An electron on a dipole of charges ±1 at a separation of 3: a lower bound from the local energy, built term by term

An electron moves around two fixed point charges on the z axis: A, of charge 1, at z = −1.5, and B, of charge −1, at z = 1.5. Its distances are a from A and b from B. E is the ground-state energy. In atomic units, without the constant Coulomb energy between A and B,
  H = −∇²/2 + V, with V = 1/b − 1/a.
A large variational calculation gives E ≈ −0.190151 (computed), and the continuum starts at 0. The task is to prove a lower bound without a basis set.

The configurations are |a − b| ≤ 3 ≤ a + b. Let c = (a² + b² − 9)/(2ab), the cosine of the angle between the directions to A and B. The lowest state is unique and has no nodes, so it is a function of a and b. With Δ = ∇²,
  |∇a|² = 1, |∇b|² = 1, ∇a·∇b = c, Δa = 2/a, Δb = 2/b.

The local energy of φ = exp(−S) is
  W = Hφ/φ = V + ΔS/2 − |∇S|²/2.
For any state ψ of this form, integration by parts gives ⟨ψ|H − W|ψ⟩ = ∫|∇ψ − ψ∇φ/φ|²/2 ≥ 0, so E ≥ inf W (Barta's inequality). Here S must be finite inside the region. It may have cusps, but no kink across a surface, which would add a delta function to W. W is concave in the coefficients of S, so optimizing them is a convex problem with one constraint for each configuration, and only a few constraints are active. Adding a multiple of f to S changes W at the rate Δf/2 − ∇S·∇f. It can raise the best bound by at most its coefficient times the sum of these rates, weighted by the active constraints' Lagrange multipliers. Limits are for ε → 0⁺. Where W diverges, the constraint is that its leading coefficient is not negative, and the rates are those of that coefficient. The rates use the printed coefficients. Multipliers and optimized values are only computed. The multipliers add up to 1, apart from those where W diverges, and negligible ones are left out. “Proved” means that W ≥ the bound, with its denominators cleared, was verified rigorously for all configurations by Bernstein subdivision. Proved bounds are rounded down, and the gaps and their percentages come from the bounds and E as printed.

Start with S = αa + βb, for which
  W = (α − 1)/a + (β + 1)/b − α²/2 − β²/2 − αβc.
With β = −0.18 and α = 1.02, E ≥ −0.355 is proved, which leaves a gap of 0.16 to the computed E.
At the optimum, the active constraints are:
  (1) a = 1/ε, b = 1/ε + 3 (far away, on the axis, on the side of A): W → −α²/2 − αβ − β²/2, multiplier 0.65
  (2) a = 0.36, b = 2.64 (between A and B, on the side of A): W = −α²/2 + αβ − β²/2 + 25α/9 + 25β/66 − 475/198, multiplier 0.35
Constraint (2) lies on a = 1.5 + 0.5ℓ, b = 1.5 − 0.5ℓ for some ℓ, where
  W = −(α − β)²/2 + 2(α − 1)/(3 + ℓ) + 2(β + 1)/(3 − ℓ).

Each new term comes from a scan of simple ones, with constants sized from the variational wave function. Every candidate in turn is added, with all the coefficients roughly optimized, and one is picked by how much of the gap it closes, with a penalty for a long Δf. The other candidates shown are sampled afterwards, favouring those that gain, but leaving out any that beat it or nearly tie. Pairs of the candidates shown are tried too, though some may be skipped. A pair is kept only if it looks clearly better than those tried that include the term picked and have no tiny coefficient. The search also tries dropping a term that it added earlier, or changing any constant in it. These tries are reported only when they are adopted.

Round 1. About 50 candidates are tried for a term γf, including these:
  f = a²/(5 + a), Δf = 6/(5 + a) − 6a/(5 + a)² + 2a²/(5 + a)³.
  f = ln(20 + (a − b)²), Δf = 4(a − b)/(a(20 + (a − b)²)) − 4(a − b)/(b(20 + (a − b)²)) + 4(1 − c)/(20 + (a − b)²) + 8(a − b)²(c − 1)/(20 + (a − b)²)².
  f = ab/(5 + a + b), Δf = 2a/(b(5 + a + b)) + 2b/(a(5 + a + b)) + 2c/(5 + a + b) − 2a(2 + c)/(5 + a + b)² − 2b(2 + c)/(5 + a + b)² + 4ab(1 + c)/(5 + a + b)³.
  f = 1/(a + b), Δf = −18/(ab(a + b)³).
  f = 1/(a² + b²), Δf = −4(18 − a² − b²)/(a² + b²)³.
  f = (a − b)⁴, Δf = 8(a − b)³/a − 8(a − b)³/b + 24(1 − c)(a − b)².
  f = a/(3 + b), Δf = 2/(a(3 + b)) − 2a/(b(3 + b)²) − 2c/(3 + b)² + 2a/(3 + b)³.
With all the coefficients optimized again:
  f | rates at (1), (2) | weighted sum | best γ | bound
  a²/(5 + a) | −0.84, 0.37 | −0.42 | −0.32 | −0.237
  ln(20 + (a − b)²) | 0, 0.093 | 0.033 | 0.52 | −0.337
  ab/(5 + a + b) | −0.42, 0.42 | −0.13 | −0.62 | −0.296
  1/(a + b) | 0, −0.35 | −0.12 | −1.4 | −0.250
  1/(a² + b²) | 0, −0.17 | −0.060 | −2.1 | −0.265
  (a − b)⁴ | 0, 120 | 42 | 0.00026 | −0.344
  a/(3 + b) | 0, 0.30 | 0.11 | 1.7 | −0.200
Keep a/(3 + b), so that S = αa + βb + γa/(3 + b).
With γ = 1.7, β = −0.093 and α = 0.726, E ≥ −0.2004 is proved, which leaves a gap of 0.010.
At the optimum, the active constraints are:
  (1) a = 1.01, b = 3.26 (on the side of A): multiplier 0.93
  (2) a = 1/ε, b = 1/ε + 3 (far away, on the axis, on the side of A): W → −α²/2 − αβ − β²/2, multiplier 0.07

Round 2. About 45 candidates are tried for a term δf, including these:
  f = a²/(5 + a).
  f = (a − b)², Δf = 12 − 4a/b − 4b/a − 4c.
  f = ln(a + b), Δf = 2/(a(a + b)) + 2/(b(a + b)) − 2(1 + c)/(a + b)².
  f = ln(50 + a² + b²), Δf = 4(159 + a² + b²)/(50 + a² + b²)².
  f = a²/(2 + a), Δf = 6/(2 + a) − 6a/(2 + a)² + 2a²/(2 + a)³.
  f = ln(5 + a² + b²), Δf = 4(24 + a² + b²)/(5 + a² + b²)².
With all the coefficients optimized again:
  f | rates at (1), (2) | weighted sum | best δ | bound
  a²/(5 + a) | 0.13, −0.63 | 0.077 | 0.038 | −0.1975
  (a − b)² | 1.2, 0 | 1.1 | 0.0023 | −0.1976
  ln(a + b) | −0.056, 0 | −0.052 | −0.060 | −0.1972
  ln(50 + a² + b²) | 0.031, 0 | 0.029 | 0.24 | −0.1943
  a²/(2 + a) | 0.17, −0.63 | 0.11 | 0.022 | −0.1982
  ln(5 + a² + b²) | 0.039, 0 | 0.036 | 0.066 | −0.1981
Keep ln(50 + a² + b²), so that S = αa + βb + γa/(3 + b) + δ ln(50 + a² + b²).
With δ = 0.236, γ = 1.68, β = −0.1202 and α = 0.72, E ≥ −0.1944 is proved, which leaves a gap of 0.0042.
At the optimum, the active constraints are:
  (1) a = 0.95, b = 3.07 (on the side of A): multiplier 0.46
  (2) a = 2, b = 5 (on the axis, on the side of A): multiplier 0.45
  (3) a = 1.2, b = 1.8 (between A and B, on the side of A): multiplier 0.09
  (4) a = ε, b = 3 + ε (at A): εW → α + γ/6 − 1, multiplier 0.14

Round 3. About 45 candidates are tried for a term ηf, including these:
  f = a/(1 + b), Δf = 2/(a(1 + b)) − 2a/(b(1 + b)²) − 2c/(1 + b)² + 2a/(1 + b)³.
  f = b²/(5 + b²), Δf = 6/(5 + b²) − 14b²/(5 + b²)² + 8b⁴/(5 + b²)³.
  f = ln(a + b).
  f = b²/(3 + b), Δf = 6/(3 + b) − 6b/(3 + b)² + 2b²/(3 + b)³.
  f = 1/(a + b).
  f = ab/(20 + ab), Δf = −20(180 − 60a² − 9ab − 60b² + a³b + ab³)/(ab(20 + ab)³).
With all the coefficients optimized again:
  f | rates at (1), (2), (3), (4) | weighted sum | best η | bound
  a/(1 + b) | 0.00648, −0.0351, −0.254, 0.25 | −0.00067 | no gain (meaning under about 1% of what is left to gain)
  b²/(5 + b²) | −0.0038, −0.046, 0.44, 0 | 0.017 | 0.044 | −0.1939
  ln(a + b) | 0.0029, −0.17, 0.46, 0.33 | 0.012 | 0.085 | −0.1937
  b²/(3 + b) | 0.22, −0.50, 1.2, 0 | −0.016 | −0.045 | −0.1939
  1/(a + b) | 0.018, 0.030, −0.15, −0.11 | −0.0071 | −0.057 | −0.1941
  ab/(20 + ab) | 0.0072, −0.074, 0.016, 0.15 | −0.0075 | −0.046 | −0.1941
Keep ln(a + b), so that S = αa + βb + γa/(3 + b) + δ ln(50 + a² + b²) + η ln(a + b).
With η = 0.09, δ = 0.5, γ = 1.53, β = −0.1737 and α = 0.716, E ≥ −0.1939 is proved, which leaves a gap of 0.0037.
At the optimum, the active constraints are:
  (1) a = 1.01, b = 3.05 (on the side of A): multiplier 0.53
  (2) a = 2.8, b = 5.7 (on the side of A): multiplier 0.36
  (3) a = 1.4, b = 1.6 (between A and B, on the side of A): multiplier 0.06
  (4) a = 0.24, b = 3.24 (on the axis, on the side of A): multiplier 0.05

Round 4. About 40 candidates are tried for a term ζf, including these:
  f = ln(2 + a), Δf = 2/(a(2 + a)) − 1/(2 + a)².
  f = ln(0.5 + a), Δf = 2/(a(0.5 + a)) − 1/(0.5 + a)².
  f = a/(1 + b).
  f = ln(20 + a² + b²), Δf = 4(69 + a² + b²)/(20 + a² + b²)².
  f = 1/(a + b).
  f = (a − b)²/(2 + (a − b)²), Δf = 4(18 − 33a² + 66ab − 33b² + a⁴ − 4a³b + 6a²b² − 4ab³ + b⁴)/(ab(2 + a² − 2ab + b²)³).
With all the coefficients optimized again:
  f | rates at (1), (2), (3), (4) | weighted sum | best ζ | bound
  ln(2 + a) | −0.0509, −0.110, −0.221, 1.36 | −0.012 | no gain
  ln(0.5 + a) | −0.21, −0.17, −0.46, 3.5 | −0.025 | no gain
  a/(1 + b) | −0.010, −0.039, −0.41, 0.73 | −0.0074 | −0.083 | −0.19360
  ln(20 + a² + b²) | 0.0927, −0.156, 0.266, −0.0317 | 0.0073 | 0.068 | −0.19354
  1/(a + b) | 0.0201, 0.0204, −0.149, −0.128 | 0.0027 | 0.16 | −0.19347
  (a − b)²/(2 + (a − b)²) | −0.089, −0.019, 2.3, −0.38 | 0.065 | no gain
Keep 1/(a + b), so that S = αa + βb + γa/(3 + b) + δ ln(50 + a² + b²) + η ln(a + b) + ζ/(a + b).
With ζ = 0.2, η = 0.25, δ = 0.68, γ = 1.38, β = −0.2235 and α = 0.709, E ≥ −0.1936 is proved, which leaves a gap of 0.0034.
At the optimum, the active constraints are:
  (1) a = 1.17, b = 3.08 (on the side of A): multiplier 0.54
  (2) a = 2.5, b = 5 (on the side of A): multiplier 0.38
  (3) a = 1.35, b = 1.65 (between A and B, on the side of A): multiplier 0.05
  (4) a = 0.12, b = 3.12 (on the axis, on the side of A): multiplier 0.03

Round 5. About 35 candidates are tried for a term κf, including these:
  f = ln(5 + a² + b²).
  f = (a − b)⁴.
  f = (a − b)³, Δf = −6a²/b + 30a + 6b²/a − 30b − 12ac + 12bc.
  f = ab/(10 + ab), Δf = −10(90 − 30a² − 9ab − 30b² + a³b + ab³)/(ab(10 + ab)³).
  f = b/(2 + a), Δf = 2/(b(2 + a)) − 2b/(a(2 + a)²) − 2c/(2 + a)² + 2b/(2 + a)³.
  f = 1/(a² + b²).
  f = ln(20 + (a − b)²).
The rates are left out, because not all their weighted sums are reliable.
With all the coefficients optimized again:
  f | best κ | bound
  ln(5 + a² + b²) | no gain
  (a − b)⁴ | −0.000017 | −0.1934
  (a − b)³ | no gain
  ab/(10 + ab) | 0.046 | −0.1931
  b/(2 + a) | −0.013 | −0.1931
  1/(a² + b²) | no gain
  ln(20 + (a − b)²) | 0.19 | −0.1929
Keep ln(20 + (a − b)²), so that S = αa + βb + γa/(3 + b) + δ ln(50 + a² + b²) + η ln(a + b) + ζ/(a + b) + κ ln(20 + (a − b)²).
With κ = 0.2, ζ = 0.5, η = 0.52, δ = 0.7, γ = 0.7, β = −0.3281 and α = 0.8073, E ≥ −0.1931 is proved, which leaves a gap of 0.0029.
At the optimum, the active constraints are:
  (1) a = 0.89, b = 3.23 (on the side of A): multiplier 0.556
  (2) a = 2.84, b = 4.94 (on the side of A): multiplier 0.38
  (3) a = 1.45, b = 1.55 (between A and B, on the side of A): multiplier 0.06
  (4) a = 0.035, b = 2.965 (between A and B, on the side of A): multiplier 0.004

Round 6. About 35 candidates are tried for a term νf, including these:
  f = 1/(a² + b²).
  f = ab/(2 + a + b), Δf = 2a/(b(2 + a + b)) + 2b/(a(2 + a + b)) + 2c/(2 + a + b) − 2a(2 + c)/(2 + a + b)² − 2b(2 + c)/(2 + a + b)² + 4ab(1 + c)/(2 + a + b)³.
  f = (a − b)².
  f = ab, Δf = 2a/b + 2b/a + 2c. It makes ε²W → −2ν² at a = 1/ε + 3, b = 1/ε, so ν = 0.
  f = a²/(5 + a).
  f = a²/(0.5 + a), Δf = 6/(0.5 + a) − 6a/(0.5 + a)² + 2a²/(0.5 + a)³.
  f = (a − b)²/(20 + (a − b)²), Δf = 40(180 − 87a² + 174ab − 87b² + a⁴ − 4a³b + 6a²b² − 4ab³ + b⁴)/(ab(20 + a² − 2ab + b²)³).
With all the coefficients optimized again:
  f | rates at (1), (2), (3), (4) | weighted sum | best ν | bound
  1/(a² + b²) | 0.017, 0.011, −0.31, −0.11 | −0.0054 | −0.020 | −0.19286
  ab/(2 + a + b) | 0.0291, −0.236, 0.0543, 16.0 | −0.0062 | no gain
  (a − b)² | 0.68, 0.49, 4.5, −150 | 0.23 | 0.0070 | −0.19196
  a²/(5 + a) | 0.17, −0.22, −0.16, 0.58 | 0.0036 | no gain
  a²/(0.5 + a) | 0.25, −0.45, −0.57, 5.1 | −0.046 | −0.0025 | −0.19285
  (a − b)²/(20 + (a − b)²) | −0.012, 0.0085, 0.23, −3.8 | −0.0048 | −0.20 | −0.19222
Keep (a − b)², so that S = αa + βb + γa/(3 + b) + δ ln(50 + a² + b²) + η ln(a + b) + ζ/(a + b) + κ ln(20 + (a − b)²) + ν(a − b)².
With ν = 0.007, κ = 0.25, ζ = 0.6, η = 0.58, δ = 0.26, γ = 0.177, β = −0.3433 and α = 0.9376, E ≥ −0.19205 is proved, which leaves a gap of 0.0019.

In all, S = 0.9376a − 0.3433b + 0.177a/(3 + b) + 0.26 ln(50 + a² + b²) + 0.58 ln(a + b) + 0.6/(a + b) + 0.25 ln(20 + (a − b)²) + 0.007(a − b)²
gives E ≥ −0.19205. The gap is 1.2% of the first one, and 1.0% of the binding energy. Optimized, all the terms give −0.19196, and leaving out one that was added earlier would give:
  without a/(3 + b): −0.1923
  without ln(50 + a² + b²): −0.1942
  without ln(a + b): −0.1940
  without 1/(a + b): −0.1936
  without ln(20 + (a − b)²): −0.1933